A ground-state mean from energy bounds: a compass model in a field on an infinite chain of period three

Each site has a spin ½ with Pauli matrices X, Y, Z, and a string is a product of these. H is the sum of h over all shifts of the site numbers by multiples of 3. Its ground-state energy is e₀ for each copy of h. Enclose ⟨O⟩ in any ground state that those shifts leave unchanged, for
  (a) h = −2Y₁Y₂ − 3Z₂Z₃ − 2X₃X₄ − 2Y₁ − Y₂ − 2Y₃
    O = Y₁ + Y₂ + Y₃
  (b) h = −Y₁Y₂ − Z₂Z₃ − 2X₃X₄ − X₁ − X₂ − X₃
    O = Y₁Y₂
  (c) h = −Y₁Y₂ − Z₂Z₃ − X₃X₄ − X₁ − X₂ − X₃
    O = Y₁Y₂

Bounds are rounded outwards (lower ones down, upper ones up). Percentages come from the rounded numbers as printed.

(a) For an upper bound, take the state (unnormalized, with Z = 1 on ↑), repeated every three sites:
  −4i|↑↑↑⟩ + 5|↑↑↓⟩ + 3|↑↓↑⟩ + 2i|↑↓↓⟩ + 2|↓↑↑⟩ + 3i|↓↑↓⟩ + 5i|↓↓↑⟩ − 4|↓↓↓⟩ on sites 2, 3 and 4, with ⟨Y₂⟩ = 23/27, ⟨Y₃⟩ = 22/27, ⟨Y₄⟩ = 26/27, ⟨Z₂Z₃⟩ = 14/27, ⟨X₃X₄⟩ = 7/27
A term's mean is the product of its parts' means in the blocks. This gives ⟨h⟩ = −2·(26/27)·(23/27) − 3·(14/27) − 2·(7/27) − 2·(26/27) − 23/27 − 2·(22/27) = −5921/729 ≤ −8.1220.

From here on, consider only states that H's shifts leave unchanged, so that a string and its shifts have the same mean. If K = h + λO has ⟨K⟩ ≥ L in every such state, then in a ground state λ⟨O⟩ is at least L minus the trial energy.

For λ = 1, K = −2Y₁Y₂ − 3Z₂Z₃ − 2X₃X₄ − Y₁ − Y₃. On any set of mutually anticommuting strings P, Σ⟨P⟩² ≤ 1, because the operator Σ⟨P⟩P has the mean Σ⟨P⟩² and squares to that same number. These inequalities can be added with weights. The weighted sets
  4 × {Y₁Y₂, Z₂Z₃}
  3 × {Z₂Z₃, X₃X₄, Y₃}
  2 × {X₃X₄, Y₄}
add up to 4⟨Y₁Y₂⟩² + 7⟨Z₂Z₃⟩² + 5⟨X₃X₄⟩² + 2⟨Y₁⟩² + 3⟨Y₃⟩² ≤ 9. By Cauchy–Schwarz, with each squared coupling divided by its coefficient in that sum,
  ⟨K⟩² ≤ 9·(4/4 + 9/7 + 4/5 + 1/2 + 1/3) = 2469/70,
so ⟨O⟩ ≥ (−√(2469/70) + 8.122) ≥ 2.183.

For λ = −3/2, K = −2Y₁Y₂ − 3Z₂Z₃ − 2X₃X₄ − (7/2)Y₁ − (5/2)Y₂ − (7/2)Y₃. The weighted sets
  4 × {Y₁Y₂, Z₂Z₃}
  5 × {Z₂Z₃, Y₂}
  7 × {Z₂Z₃, X₃X₄, Y₃}
  7 × {X₃X₄, Y₄}
add up to 4⟨Y₁Y₂⟩² + 16⟨Z₂Z₃⟩² + 14⟨X₃X₄⟩² + 7⟨Y₁⟩² + 5⟨Y₂⟩² + 7⟨Y₃⟩² ≤ 23. By Cauchy–Schwarz,
  ⟨K⟩² ≤ 23·(4/4 + 9/16 + 4/14 + (49/4)/7 + (25/4)/5 + (49/4)/7) = 16997/112,
so ⟨O⟩ ≤ (√(16997/112) − 8.122)/(3/2) ≤ 2.799.

Hence 2.183 ≤ ⟨O⟩ ≤ 2.799, which is 10% of [−3, 3]. Numerically (uncertified, on a ring of 12 sites) ⟨O⟩ ≈ 2.627.

(b) For an upper bound, start from the state with X₁ = X₂ = X₃ = 1, repeated every three sites. With c = cos θ and s = sin θ, U = exp(iθG/2) has U†PU = cP + i·sPG if P anticommutes with G. Apply U, with all its repeats, in turn for
  G = Z₁Y₂, c₁ = 24/25, s₁ = −7/25
  G = Z₂Y₃, c₂ = 40/41, s₂ = 9/41
Only products of the fixed strings have nonzero means in the starting state, so ⟨Y₁Y₂⟩ = −s₁c₂ = 56/205, ⟨Z₂Z₃⟩ = s₂ = 9/41, ⟨X₃X₄⟩ = ⟨X₂⟩ = c₁c₂ = 192/205, ⟨X₁⟩ = c₁ = 24/25, ⟨X₃⟩ = c₂ = 40/41. This gives ⟨h⟩ = −56/205 − 9/41 − 2·(192/205) − 24/25 − 192/205 − 40/41 = −5369/1025 ≤ −5.2380.

For λ = 1, K = −Z₂Z₃ − 2X₃X₄ − X₁ − X₂ − X₃. The weighted sets
  1 × {X₁}
  1 × {Z₂Z₃, X₂}
  1 × {Z₂Z₃, X₃}
  2 × {Z₂Z₃, X₃X₄}
add up to 4⟨Z₂Z₃⟩² + 2⟨X₃X₄⟩² + ⟨X₁⟩² + ⟨X₂⟩² + ⟨X₃⟩² ≤ 5. By Cauchy–Schwarz,
  ⟨K⟩² ≤ 5·(1/4 + 4/2 + 1 + 1 + 1) = 105/4,
so ⟨O⟩ ≥ (−√(105/4) + 5.238) ≥ 0.114.

For λ = −1, K = −2Y₁Y₂ − Z₂Z₃ − 2X₃X₄ − X₁ − X₂ − X₃. The weighted sets
  1 × {Y₁Y₂, X₁}
  1 × {Y₁Y₂, Z₂Z₃, X₂}
  1 × {Z₂Z₃, X₃}
  2 × {X₃X₄, Y₄Y₅}
add up to 4⟨Y₁Y₂⟩² + 2⟨Z₂Z₃⟩² + 2⟨X₃X₄⟩² + ⟨X₁⟩² + ⟨X₂⟩² + ⟨X₃⟩² ≤ 5. By Cauchy–Schwarz,
  ⟨K⟩² ≤ 5·(4/4 + 1/2 + 4/2 + 1 + 1 + 1) = 65/2,
so ⟨O⟩ ≤ (√(65/2) − 5.238) ≤ 0.463.

Hence 0.114 ≤ ⟨O⟩ ≤ 0.463, which is 17% of [−1, 1]. Numerically ⟨O⟩ ≈ 0.242.

(c) For an upper bound, take the state, repeated every three sites:
  3|↑↑↑⟩ + 2|↑↑↓⟩ + 3|↑↓↑⟩ + 4|↑↓↓⟩ + 4|↓↑↑⟩ + 3|↓↑↓⟩ + 2|↓↓↑⟩ + 3|↓↓↓⟩ on sites 1, 2 and 3, with ⟨X₁⟩ = ⟨X₃⟩ = 18/19, ⟨X₂⟩ = 17/19, ⟨Y₁Y₂⟩ = ⟨Z₂Z₃⟩ = 6/19
This gives ⟨h⟩ = −6/19 − 6/19 − (18/19)·(18/19) − 18/19 − 17/19 − 18/19 = −1559/361 ≤ −4.3185.

For λ = 1/2, K = −(1/2)Y₁Y₂ − Z₂Z₃ − X₃X₄ − X₁ − X₂ − X₃. The weighted sets
  1 × {Y₁Y₂, X₁}
  1 × {Y₁Y₂, Z₂Z₃, X₂}
  1 × {Z₂Z₃, X₃}
  1 × {Z₂Z₃, X₃X₄}
add up to 2⟨Y₁Y₂⟩² + 3⟨Z₂Z₃⟩² + ⟨X₃X₄⟩² + ⟨X₁⟩² + ⟨X₂⟩² + ⟨X₃⟩² ≤ 4. By Cauchy–Schwarz,
  ⟨K⟩² ≤ 4·((1/4)/2 + 1/3 + 1 + 1 + 1 + 1) = 107/6,
so ⟨O⟩ ≥ (−√(107/6) + 4.3185)/(1/2) ≥ 0.191.

For λ = −1, K = −2Y₁Y₂ − Z₂Z₃ − X₃X₄ − X₁ − X₂ − X₃. The weighted sets
  4 × {Y₁Y₂, X₁}
  5 × {Y₁Y₂, Z₂Z₃, X₂}
  4 × {Z₂Z₃, X₃}
  4 × {X₃X₄, Y₄Y₅}
add up to 13⟨Y₁Y₂⟩² + 9⟨Z₂Z₃⟩² + 4⟨X₃X₄⟩² + 4⟨X₁⟩² + 5⟨X₂⟩² + 4⟨X₃⟩² ≤ 17. By Cauchy–Schwarz,
  ⟨K⟩² ≤ 17·(4/13 + 1/9 + 1/4 + 1/4 + 1/5 + 1/4) = 54451/2340,
so ⟨O⟩ ≤ (√(54451/2340) − 4.3185) ≤ 0.506.

Hence 0.191 ≤ ⟨O⟩ ≤ 0.506, which is 16% of [−1, 1]. Numerically ⟨O⟩ ≈ 0.307.